Quantum energy of scalar vibrations on the NiAs net with two types of bond at T = 1/8

The infinite NiAs net has sites A, B, C and D in each cell (r₁,r₂,r₃). With a bare letter meaning cell 0, the bonds of type 1 are the translates of A–B, A–B(1,0,0), A–B(0,1,0), B–C, B–C(1,0,0) and B–C(0,1,0); those of type 2 are the translates of A–D(0,0,−1), A–D(1,0,−1), A–D(0,1,−1), C–D, C–D(−1,0,0) and C–D(0,−1,0). Each site has one displacement u, with mass 1 and a pinning energy (1/2)u². Bonds have energy ½κ(u − u′)², with κ = 1 on type 1 and 2 on type 2. With ħ and Boltzmann's constant 1, bound W, the excess of the quantum over the classical mean energy per mode.

Bounds are rounded outwards (lower ones down, upper ones up), and the gaps between them come from the printed numbers.

W is the mean of g = T(y coth y − 1), y = 4√x, over the eigenvalues x = ω² of D, the matrix of force constants. As a sum of 2Tx/(x + ν²) over Matsubara frequencies ν, g(x) has derivatives of alternating sign. The absolute entries of D map the site weights (2, 1, 2, 3) to (41, 19, 41, 63), at most 21 times as much, so x ≤ 21, and pinning gives x ≥ 1.

Summing the squares in a row of Dᵏ gives the diagonal of D²ᵏ.
At A and C, D²: 10² + 3×2² + 3×1² = 115; D⁴: 115² + 3×46² + 3×17² + 3×8² + 6×5² + 3×4² + 3×2² + 3×1² = 20845; D⁶: 1477² + 3×888² + 3×264² + 3×249² + 6×159² + 3×132² + 3×54² + 3×36² + 3×27² + 3×20² + 6×18² + 3×12² + 3×10² + 3×8² + 6×6² + 9×4² + 6×2² = 5165485.
At B, D²: 7² + 6×1² = 55; D⁴: 55² + 6×17² + 2×6² + 18×2² = 4903; D⁶: 487² + 6×249² + 2×180² + 12×60² + 6×48² + 6×20² + 6×12² + 6×8² + 12×6² + 12×4² = 735271.
At D, D²: 13² + 6×2² = 193; D⁴: 193² + 6×46² + 6×8² + 2×6² + 12×2² = 50449; D⁶: 3061² + 6×888² + 6×288² + 2×180² + 12×60² + 6×36² + 12×18² + 6×10² + 6×4² + 12×2² = 14719057.

For k = 0, 1, …, the moments mₖ = ⟨xᵏ⟩ begin 1, 10, 239/2, 3251/2, 48521/2, 773015/2, 12892649/2, 222163367/2. The means of (21 − x)xᵏ begin 11, 181/2, 884, 9875, 122963, 1670333. Those of (x − 1)xᵏ begin 9, 219/2, 1506, 22635, 362247, 6059817, and with both factors 159/2, 1587/2, 8991, 113088.

A Gauss, Radau or Lobatto rule replaces the spectrum by a few weighted nodes with the same moments up to order K, fixing none, one or both ends of x's range as nodes. The others are the roots of a polynomial that is orthogonal under the weight which vanishes at those ends. The rule integrates a Hermite interpolant of g, whose remainder has one sign, so rules with a node at 1 give lower bounds and the others upper bounds.
K = 1: Lobatto gives (11/20) g(1) + (9/20) g(21) ≈ 0.206 + 0.975, so W ≥ 1.181.
   Gauss gives g(10), so W ≤ 1.457.
K = 2: Radau gives (13/67) g(1) + (54/67) g(73/6) ≈ 0.0728 + 1.3049, so W ≥ 1.377.
   Radau gives (242/281) g(181/22) + (39/281) g(21) ≈ 1.1275 + 0.3007, so W ≤ 1.429.
K = 3: Lobatto gives (409/3808) g(1) + 0.8033 g(529/53) + (417/4672) g(21) ≈ 0.040 + 1.169 + 0.193, so W ≥ 1.402.
   Gauss, from the roots of 26x² − 574x + 2633, gives 0.6145 g(6.502) + 0.38554 g(15.575) ≈ 0.707 + 0.713, so W ≤ 1.420.
K = 4: Radau, from the roots of 695x² − 17248x + 93554, gives 0.05359 g(1) + 0.6774 g(8.008) + 0.2690 g(16.81) ≈ 0.0201 + 0.8738 + 0.5178, so W ≥ 1.4117.
   Radau, from the roots of 2045x² − 38164x + 149642, gives 0.46301 g(5.6036) + 0.48748 g(13.059) + 0.049509 g(21) ≈ 0.4901 + 0.8199 + 0.1073, so W ≤ 1.4173.
K = 5: Lobatto, from the roots of 37841x² − 824950x + 3954332, gives 0.03617 g(1) + 0.581798 g(7.11656) + 0.348197 g(14.6839) + 0.033836 g(21) ≈ 0.01358 + 0.70330 + 0.62361 + 0.07330, so W ≥ 1.4137.
   Gauss, from the roots of 131x³ − 4271x² + 40510x − 107656, gives 0.277808 g(4.49118) + 0.5442076 g(10.23648) + 0.1779845 g(17.87539) ≈ 0.259645 + 0.802557 + 0.354005, so W ≤ 1.4163.
K = 6: Radau, from the roots of 748503x³ − 27043783x² + 296989574x − 970531840, gives 0.02240 g(1) + 0.4215555 g(6.009289) + 0.4179044 g(11.73634) + 0.138140 g(18.3849) ≈ 0.008408 + 0.464003 + 0.663598 + 0.278888, so W ≥ 1.4148.
   Radau, from the roots of 2291121x³ − 66928601x² + 563513818x − 1314357920, gives 0.195452 g(3.89133) + 0.5482538 g(9.074) + 0.2351289 g(16.2468) + 0.02116554 g(21) ≈ 0.168347 + 0.757223 + 0.444480 + 0.045851, so W ≤ 1.4160.

Gaps are relative to the last row's midpoint, W ≈ 1.42, and some odd K are skipped.
K | W ≥ | W ≤ | gap/W
6 | 1.4148 | 1.4160 | 0.085%
7 | 1.41523 | 1.41572 | 0.035%
8 | 1.41541 | 1.41565 | 0.017%
10 | 1.415522 | 1.415582 | 0.0042%
12 | 1.415550 | 1.415567 | 0.0012%
14 | 1.4155571 | 1.4155621 | 0.00035%
16 | 1.4155591 | 1.4155607 | 0.00011%
These rules and 16 exact moments took 0.2 s. The Wigner–Kirkwood series begins 20/3 − 3824/45 + 1664512/945 − 198742016/4725 ≈ −40379, with growing terms. At K = 8, knowing only x ≤ 42 gives W ≤ 1.41569, and having no ceiling W ≤ 1.41572, which multiply the gap by 1.2 and 1.3. A floor of 0 in place of 1 gives W ≥ 1.41497, which multiplies it by 2.8.

The derivatives of √x and ln x alternate too, so the K = 16 rules put the zero-point energy per mode at 1.5405581 ≤ ⟨ω⟩/2 ≤ 1.5405599. Applied to T ln(2 sinh y), which includes the classical T ln(ω/T), they give the whole free energy per mode, 1.5405580 ≤ f ≤ 1.5405598.